Pairing of 20 active neutrons in orbits of a spherical Nilsson potential: quasi-spin bounds

Above a frozen core, the model keeps five levels (0f5/2, 1p1/2, 0g9/2, 1d5/2, 0g7/2) at ε = 0, 0.7, 3.7, 7, 8 MeV, with room for Ω = 3, 1, 5, 3, 4 time-reversed pairs. All 20 neutrons are paired (seniority 0). With p_j pairs in level j, and S₊ = Σ S_j₊ creating a pair in any state,
H = 1.4 p₂ + 7.4 p₃ + 14 p₄ + 16 p₅ − G S₊S₋, G = 0.5 MeV.
Bound the lowest energy E in this sector.

Bounds are rounded outwards (lower ones down, upper ones up), and the terms that go into them to the safe side. Gaps come from the printed numbers, unless stated otherwise.

The levels are quasi-spins 3/2, 1/2, 5/2, 3/2, 2, with S_j₊S_j₋ = p_j(Ω_j − p_j + 1). The Fermi sea p = (3, 1, 5, 1, 0) gives E ≤ 52.4 − 0.5·(3·1 + 1·1 + 5·1 + 1·3) = 46.4. The total quasi-spin is ≤ 8, so its Casimir gives S₊S₋ ≤ 10·7 = 70 and E ≥ 52.4 − 0.5·70 = 17.4. The state φ that attains 70 fills each level to 5/8, and has energy (5/8)·144.4 − 35 ≤ 55.25.

Schur complement. The state φ draws 10 of 16 places without replacement, so its energy variance is (10·6/15)·[1887.76/16 − (144.4/16)²] ≤ 146.138. Orthogonal to φ the quasi-spin is ≤ 7, so S₊S₋ ≤ 9·6 and H ≥ 52.4 − 0.5·54 = 25.4. The lower root of (55.25 − E)(25.4 − E) = 146.138 gives E ≥ 21.11.

Cauchy–Schwarz. Here the hole ordering S₊S₋ = S₋S₊ + 4 does better. With weights w = 0.094, 0.034, 0.292, 0.256, 0.324 of sum 1, S₋S₊ ≤ Σ S_j₋S_j₊/w_j, so H ≥ Σ f_j(p_j) − 2 with convex f_j:
f₁ = −(0.5/0.094)(p + 1)(3 − p), increments −5.32, 5.32, 15.96
f₂ = 1.4 p − (0.5/0.034)(p + 1)(1 − p), increments 16.11
f₃ = 7.4 p − (0.5/0.292)(p + 1)(5 − p), increments 2.26, 5.69, 9.11, 12.54, 15.96
f₄ = 14 p − (0.5/0.256)(p + 1)(3 − p), increments 12.05, 15.95, 19.86
f₅ = 16 p − (0.5/0.324)(p + 1)(4 − p), increments 12.91, 16.00, 19.09, 22.17
The 10 smallest increments end at 15.96 (next: 15.96) and give p = (3, 0, 4, 2, 1), so E ≥ 0 − 14.706 + 21.038 + 22.14 + 6.74 − 2 ≥ 33.21.

Two-level pieces. Write H as a sum of four pieces, each with one step of the spectrum and a share of G, so that E is at least the sum of their minima. With q pairs above level k, a piece is tridiagonal in q, for two quasi-spins that Perron–Frobenius makes maximal.
k | piece | quasi-spins | q | lowest ≥
1 | 1.4 q − 0.005 S₊S₋ | 3/2, 13/2 | 7 to 10 | 9.537
2 | 6 q − 0.055 S₊S₋ | 2, 6 | 6 to 10 | 33.384
3 | 6.6 q − 0.35 S₊S₋ | 9/2, 7/2 | 1 to 7 | −3.433
4 | 2 q − 0.09 S₊S₋ | 6, 2 | 0 to 4 | −3.466
Piece 1 has diagonal (9.54, 10.94, 12.36, 13.8) and off-diagonal −0.005·(12, √180, √120). Shifted by −9.537, its pivots are 0.00300, 0.203, 2.80, 4.3 > 0.
Piece 2 has diagonal (33.47, 39.36, 45.47, 51.8, 58.35) and off-diagonal −0.055·(√168, √240, √216, √120). Shifted by −33.384, its pivots are 0.0860, 0.0667, 1.20, 17.9, 25 > 0.
Piece 4 has diagonal (−2.7, −1.6, −0.14, 1.68, 3.86) and off-diagonal −0.09·(√120, √216, √240, √168). Shifted by 3.466, its pivots are 0.766, 0.597, 0.396, 0.233, 1.5 > 0.
Summing all four, E ≥ 36.02.

Barta. No off-diagonal element of H is positive, so E is at least the least local energy Hψ/ψ of any ψ > 0. With the amplitude Π x_j^p_j on each placement of the 10 pairs, Hψ/ψ = Σ 2ε_j p_j − G[10 + (Σ p_j/x_j)(Σ (Ω_j − p_j) x_j)]. For x = 1, 0.92, 0.63, 0.31, 0.21, the five lowest of the 106 fillings p and the highest are
(3, 1, 5, 1, 0): 52.4 − 0.5·(10 + 15.25·1.46) ≥ 36.26
(3, 1, 5, 0, 1): 54.4 − 0.5·(10 + 16.786·1.56) ≥ 36.30
(2, 1, 0, 3, 4): 107.4 − 0.5·(10 + 31.812·4.15) ≥ 36.39
(3, 0, 0, 3, 4): 106 − 0.5·(10 + 31.726·4.07) ≥ 36.43
(0, 0, 3, 3, 4): 128.2 − 0.5·(10 + 33.487·5.18) ≥ 36.46
(0, 1, 5, 3, 1): 96.4 − 0.5·(10 + 23.463·3.63) ≥ 48.81
So E ≥ 36.26.

The projected BCS state (S₁₊ + 0.91 S₂₊ + 0.52 S₃₊ + 0.19 S₄₊ + 0.14 S₅₊)¹⁰|0⟩/10! has a squared norm of about 0.000815, the t¹⁰ coefficient of (1 + t)³ (1 + 0.8281 t) (1 + 0.2704 t)⁵ (1 + 0.0361 t)³ (1 + 0.0196 t)⁴. It has ⟨p⟩ ≈ 2.86, 0.944, 4.20, 1.09, 0.904 and, from unrounded values, Σ 2ε_j⟨p_j⟩ ≤ 62.1395 and ⟨S₊S₋⟩ ≥ 45.2233, so E ≤ 62.1395 − 0.5·45.2233 ≤ 39.528. Barta's least and greatest local energies Hψ/ψ for a converged ψ > 0 (106 components, 10 ms) give 39.472 ≤ E ≤ 39.473, with ⟨p⟩ ≈ 2.86, 0.944, 4.23, 1.08, 0.891. That upper bound is a gain of 6.927 MeV on the sea, of which this projected state misses 0.79%.

The column G = 0.5 gives the gap from each lower bound above to 39.473, as a share of that gain. The other two use their own gains, and retuned, unrounded bounds.
method | G = 0.125 | G = 0.5 | G = 2 | time
Casimir | 2657% | 319% | 40% | <1 ms
Schur | 3301% | 265% | 13% | <1 ms
Cauchy–Schwarz | 391% | 90% | 43% | 60 ms
two-level pieces | 217% | 50% | 2.3% | 70 ms
Barta | 227% | 46% | 2.1% | 30 ms